Gap of a frustration-free condensate with 4 modes

N bosons with annihilators a, b, c, d have the Hamiltonian H/N, where H = B₁†B₁ + B₂†B₂ + 2B₃†B₃ + 2B₄†B₄ + B₅†B₅ and
B₁ = a² − 4cd
B₂ = ab − ac
B₃ = bc − bd
B₄ = bd − cd
B₅ = cd − d²
Bound the least nonzero level Δ as N → ∞.

All bounds are rounded outwards (lower ones down, upper ones up). The percentage width comes from the printed bounds.

H is a sum of positive terms hᵢⱼ, one for each pair of particles. On monomials in the creation operators it acts by differentiation, and is an integer matrix. Two particles: H = [[2,0,0,−4,0], [0,2,−2,0,0], [0,−2,4,−2,0], [−8,0,−2,19,−2], [0,0,0,−1,2]] on a²,bc,bd,cd,d²; H = [[1,−1], [−1,1]] on ab,ac; and H = 0 on any other pair. So a pair term has norm at most 21.026.

Upper bounds. A condensate φ on which every B vanishes has zero energy. Move one boson to an eigenvector of the weighted sum of ∇B∇Bᵀ/|φ|². That state is an eigenstate of H/N up to an error of order 1/√N, so each nonzero eigenvalue x is at least Δ. For example, by amplitudes a:b:c:d,
0:1:0:0 has [[1,0,0,0], [0,0,0,0], [0,0,2,−2], [0,0,−2,4]], x(x − 1)(x² − 6x + 4) = 0, so Δ ≤ 3 − √5 ≤ 0.7640.
0:0:1:0 has [[1,0,0,0], [0,2,0,0], [0,0,0,0], [0,0,0,19]], x(x − 1)(x − 2)(x − 19) = 0, so Δ ≤ 1.
2:1:1:1 has [[16,0,−16,−16], [0,6,−6,0], [−16,−6,25,13], [−16,0,13,19]]/7, x(49x³ − 462x² + 822x − 288) = 0, so Δ ≤ 0.4668.

Lower bounds. H² sums products of pair terms that coincide (≥ 0), share one particle (T) or are disjoint (R ≥ 0). If T + tR ≥ κH for n particles and some fixed t, averaging over the n-subsets of N particles gives T + tR(n − 3)/(N − 3) ≥ κH(N − 2)/(n − 2). For large N the left side is at most H², so Δ ≥ κ/(n − 2). For n = 3, κ is the least generalized eigenvalue away from the zero mode. On the classes of connected states on which H acts:
a³,ab²,abc,abd,ac²,acd,ad²: H = [[6,0,0,0,0,−4,0], [0,2,−1,0,0,0,0], [0,−2,4,−2,−2,0,0], [0,0,−2,5,0,−3,0], [0,0,−1,0,2,0,0], [−24,0,0,−3,0,20,−2], [0,0,0,0,0,−1,2]], T = [[24,0,0,4,0,−20,0], [0,2,−4,2,2,0,0], [0,−8,12,−6,−8,2,0], [24,4,−6,12,4,−27,2], [0,2,−4,2,2,0,0], [−120,0,2,−27,0,106,−2], [0,0,0,1,0,−1,0]], κ(3κ⁵ − 26κ⁴ + 41κ³ + 66κ² − 84κ − 16) = 0, κ = −1.408
the 11 states connected to a²b: κ = −3.805
That proves nothing.

Lower bounds on Δ as n grows. Knabe's version uses only the n-particle gap ε and the pair term's norm, and the other columns are κ/(n − 2):
n | largest matrix | gap ε of H ≥ | Knabe (ε − 21.026)/(n − 2) | t = 0 | t = 1 | t = 100 | seconds
3 | 11 | 0.3148 | none | fails (≈ −3.8) | fails (≈ −3.8) | fails (≈ −3.8) | 0.01
4 | 20 | 0.8291 | none | fails (≈ −1.4) | fails (≈ −0.92) | fails (≈ −0.071) | 0.02
5 | 32 | 1.398 | none | fails (≈ −0.64) | fails (≈ −0.32) | 0.347 | 0.03
7 | 68 | 2.418 | none | fails (≈ −0.25) | 0.000444 | 0.451 | 0.06
10 | 159 | 3.846 | none | fails (≈ −0.028) | 0.177 | 0.4596 | 0.2
15 | 442 | 6.197 | none | 0.129 | 0.291 | 0.4627 | 2

So 0.4627 ≤ Δ ≤ 0.4668, a width of 0.88% of the upper bound. A worst state (uncertified) at n = 15, t = 100 has mean composition 54:17:14:15%, against 57.1:14.3:14.3:14.3% for the best condensate above.